Quantum Max Cut on a ring of 8 with one edge capped, with weights

On 9 qubits, hᵢⱼ = (1 − SWAPᵢⱼ)/2 projects on a singlet. Bound the top eigenvalue λ of Σ w hᵢⱼ over the 10 edges:
w = 3 on 1–2
w = 2 on 1–8, 1–9, 2–3, 2–9, 4–5, 5–6, 6–7
w = 1 on 3–4, 7–8

Bounds are rounded outwards (lower ones down, upper ones up). Percentages come from the printed bounds, and the share of λ that the matching achieves is rounded down.

Any state's score bounds λ from below. A maximum cut, {1,3,5,7,9} | {2,4,6,8}, misses 1–9, and scores 17/2 as a product state. Singlets on the matching 1–8, 2–9, 4–5, 6–7 leave 1/4 on the other edges, and score 8 + 11/4 = 10.75.

From above, a star of d edges has Σh ≤ (d+1)/2, so the positive parts of 2⟨h⟩ − 1 form a fractional matching. Its dual, yᵢ + yⱼ ≥ w with y = 2 on {1,2} and 1 on {4,5,6,7} (0 elsewhere), gives λ ≤ (19 + 8)/2 = 13.5.

Squares of Hermitian operators are nonnegative, and expand by h² = h and {hᵢⱼ, hᵢₖ} = (hᵢⱼ + hᵢₖ − hⱼₖ)/2. Images are under (1 2)(3 8)(4 7)(5 6).
  (9 − 4(h₁₂ + h₁₉) − 6h₁₈)² = 81 − 36(h₁₂ + h₁₉) − 48h₁₈ − 12(h₂₈ + h₈₉) − 8h₂₉, weight 10, 2 images
  (7 − 4h₃₄ − 5h₄₅)² = 49 − 30h₃₄ − 35h₄₅ − 10h₃₅, weight 7, 2 images
  (7 − 5h₄₅ − 4h₅₆)² = 49 − 35h₄₅ − 30h₅₆ − 10h₄₆, weight 9, 2 images
  (3 − 2(h₁₈ + h₇₈))² = 9 − 6(h₁₈ + h₇₈) − 2h₁₇, weight 12, 2 images
  (3 − 2(h₁₂ + h₁₉ + h₂₉))² = 9 − 6(h₁₂ + h₁₉ + h₂₉), weight 20
The weighted sum is ≥ 0, with constant 2×10×81 + 2×7×49 + 2×9×49 + 2×12×9 + 20×9 = 3584. Dropping non-edges, each coefficient of −h should reach 280w:
  1–2: 2×10×36 + 20×6 = 840
  1–8, 2–3: 10×48 + 12×6 = 552, short by 8 each
  1–9, 2–9: 10×36 + 10×8 + 20×6 = 560
  3–4, 7–8: 7×30 + 12×6 = 282
  4–5, 6–7: 7×35 + 9×35 = 560
  5–6: 2×9×30 = 540, short by 20
Since h ≤ 1, λ ≤ (3584 + 36)/280 < 12.9286.

Diagonalization certifies 12.03472 ≤ λ ≤ 12.03473. Measured from the lower end, the stars are 12% off and these squares 7.4%. At level k of a hierarchy, a semidefinite program finds the best sum of squares of degree-k polynomials in Paulis or swaps:
  Pauli level 1 (20 moments): λ ≤ 16.4645, 37% off
  swap level 1 (218 moments): λ ≤ 12.2436, 1.7% off
  Pauli level 2 (218 moments, 0.1 s): λ ≤ 12.0579, 0.19% off
  swap level 1 plus products of two edges (449 moments, 0.2 s): λ ≤ 12.03474, <0.001% off

Uncertified ⟨h⟩ at swap level 1 (in brackets, the top eigenstate), for one edge of each symmetry class: 0.52 (0.52) on 1–2, 0.81 (0.82) on 1–8, 0.45 (0.42) on 1–9, 0.55 (0.46) on 3–4, 0.84 (0.88) on 4–5, 0.58 (0.55) on 5–6. The relaxation puts 12.059 on the 36 pairs within {1…9}, where a total spin ≥ 1/2 allows (9 − 1)(9 + 3)/8 = 12. That constraint alone gives 12.2396, closing 2% of the gap.

Total spin 9/2 scores 0. For each lower total spin S, the top eigenvalue, and its bound from swap level 1 with ⟨hS²⟩ = S(S+1)⟨h⟩ imposed:
  S = 7/2, irrep [8,1], dimension 9 − 1 = 8: x/2 ≈ 5.271, where x⁴ − 22x³ + 156x² − 400x + 304 = 0; bound 5.271
  S = 5/2, irrep [7,2], dimension 36 − 9 = 27: 8.786; bound 8.871
  S = 3/2, irrep [6,3], dimension 84 − 36 = 48: 10.856; bound 11.217
  S = 1/2, irrep [5,4], dimension 126 − 84 = 42: 12.035; bound 12.228
Only S = 1/2 has a bound reaching λ.

By the printed squares alone, the matching achieves 10.75/12.9286 ≥ 83.1% of λ.